Bottom of the lowest band, from local energies, in a base-centred orthorhombic lattice with space group Cmce

A particle in the infinite continuum has H = −∇² + V, where

V = 8 C₁ − 6 C₂
C₁ = cos x cos y cos z
C₂ = sin 2y sin z

The coordinates are the phases bᵢ·r of the conventional cell's reciprocal basis, so ∇² = ∂x² + 0.75∂y² + 1.25∂z², with energies in units of ħ²b₁²/2m. Reciprocal vectors G = (h, j, l) have integer entries with h + j even, and |G|² = h² + 0.75j² + 1.25l². Bound the least energy E₀, which is measured from V's mean.

Bounds are rounded outwards (lower ones down, upper ones up). Percentages come from the printed numbers.

Term by term V ≥ −(8×1 + 6×1) = −14, and subdividing the cell proves V ≥ v = −8.67. To improve on E₀ ≥ −8.67, write H = (∇ + ∇S)†·(∇ + ∇S) + ε, with S real and periodic. Here ε = V + ∇²S − |∇S|² is the local energy of exp(−S). The first term is nonnegative and annihilates exp(−S), so min ε ≤ E₀ ≤ max ε (Barta).

Build S from C₁ and C₂. Each symmetrized wave C below has −∇²C = tC, so its coefficient in ∇Cᵢ·∇Cⱼ is that in CᵢCⱼ times (tᵢ + tⱼ − t)/2.

wave | t | size at most
C₁ | 3 | 1
C₂ | 4.25 | 1
C₃ = cos 2y | 3 | 1
C₄ = cos 2x | 4 | 1
C₅ = cos 2z | 5 | 1
C₆ = cos x sin y sin 2z | 6.75 | 1
C₇ = cos 2x cos 2y | 7 | 1
C₈ = cos 2y cos 2z | 8 | 1
C₉ = cos 2x cos 2z | 9 | 1
C₁₀ = cos 2x cos 2y cos 2z | 12 | 1
C₁₁ = cos 4y | 12 | 1
C₁₂ = cos x sin 3y sin 2z | 12.75 | 1
C₁₃ = cos 4y cos 2z | 17 | 1

C₁² = 1/8 + (1/8) C₃ + (1/8) C₄ + (1/8) C₅ + (1/8) C₇ + (1/8) C₈ + (1/8) C₉ + (1/8) C₁₀, so |∇C₁|² = 3/8 + (3/16) C₃ + (1/8) C₄ + (1/16) C₅ − (1/16) C₇ − (1/8) C₈ − (3/16) C₉ − (3/8) C₁₀
C₁C₂ = (1/4) C₆ + (1/4) C₁₂, so ∇C₁·∇C₂ = (1/16) C₆ − (11/16) C₁₂
C₂² = 1/4 − (1/4) C₅ − (1/4) C₁₁ + (1/4) C₁₃, so |∇C₂|² = 17/16 − (7/16) C₅ + (7/16) C₁₁ − (17/16) C₁₃

For S = s₁C₁ + s₂C₂, ε has mean −0.375 s₁² − 1.0625 s₂², and its terms include C₁ times 8 − 3 s₁ and C₂ times −6 − 4.25 s₂.

The coefficients 8/3 and −24/17 would make ∇²S cancel V. Tuned for a term-by-term estimate, S = 0.82 C₁ − 0.5 C₂ gives
ε = −0.517775 + 5.54 C₁ − 3.875 C₂ − 0.126075 C₃ − 0.08405 C₄ + 0.06735 C₅ + 0.05125 C₆ + 0.042025 C₇ + 0.08405 C₈ + 0.126075 C₉ + 0.25215 C₁₀ − 0.109375 C₁₁ − 0.56375 C₁₂ + 0.265625 C₁₃.
The waves add up to at most 11.187 in size, so E₀ ≥ −11.71, which is no better than v.

Tuned for the true minimum, S = 1.2 C₁ − 0.7 C₂ gives
ε = −1.060625 + 4.4 C₁ − 3.025 C₂ − 0.27 C₃ − 0.18 C₄ + 0.124375 C₅ + 0.105 C₆ + 0.09 C₇ + 0.18 C₈ + 0.27 C₉ + 0.54 C₁₀ − 0.214375 C₁₁ − 1.155 C₁₂ + 0.520625 C₁₃.
Subdivision proves −4.90 ≤ ε ≤ 4.7 everywhere.

Since min ε is concave in S, it can be maximized numerically, and then proved by subdivision. The listed waves join S in order of their terms' sizes in the last ε above. The shortfall is measured from the upper end of −3.498 ≤ E₀ ≤ −3.497, which Ritz's method and a Schur complement give in 612 fully symmetric functions (the ground state is positive, so it has that symmetry).

waves in S | rounded coefficients of C₁, C₂ | E₀ ≥ | relative shortfall | time
C₁ and C₂ | 1.2, −0.70 | −4.90 | 40% | 0.1 s
+ C₁₀, C₁₂ | 1.5, −0.81 | −4.49 | 28% | 1.1 s
+ C₃, C₉, C₁₃ | 1.6, −0.87 | −4.26 | 22% | 2.2 s
+ C₄, C₅, C₆, C₇, C₈, C₁₁ | 1.7, −0.89 | −3.84 | 9.8% | 0.8 s
+ 13 more from the previous row's ε | 1.9, −0.99 | −3.64 | 4.1% | 1.0 s

Add one wave to C₁ and C₂ and optimize again, for six of the eleven others. C₃ with a rounded coefficient of −0.047 gives E₀ ≥ −4.76 (removing 10% of the shortfall), C₉ with 0.033 gives −4.69 (15%), C₁₀ with 0.039 gives −4.59 (22%), C₁₁ with −0.024 gives −4.72 (13%), C₁₂ with 0.030 gives −4.81 (6.4%) and C₁₃ with 0.028 gives −4.71 (14%).

Second-order perturbation theory gives −8²×(1/8)/3 − 6²×(1/4)/4.25 ≈ −4.784, which is provably too low, by about 37% of |E₀|.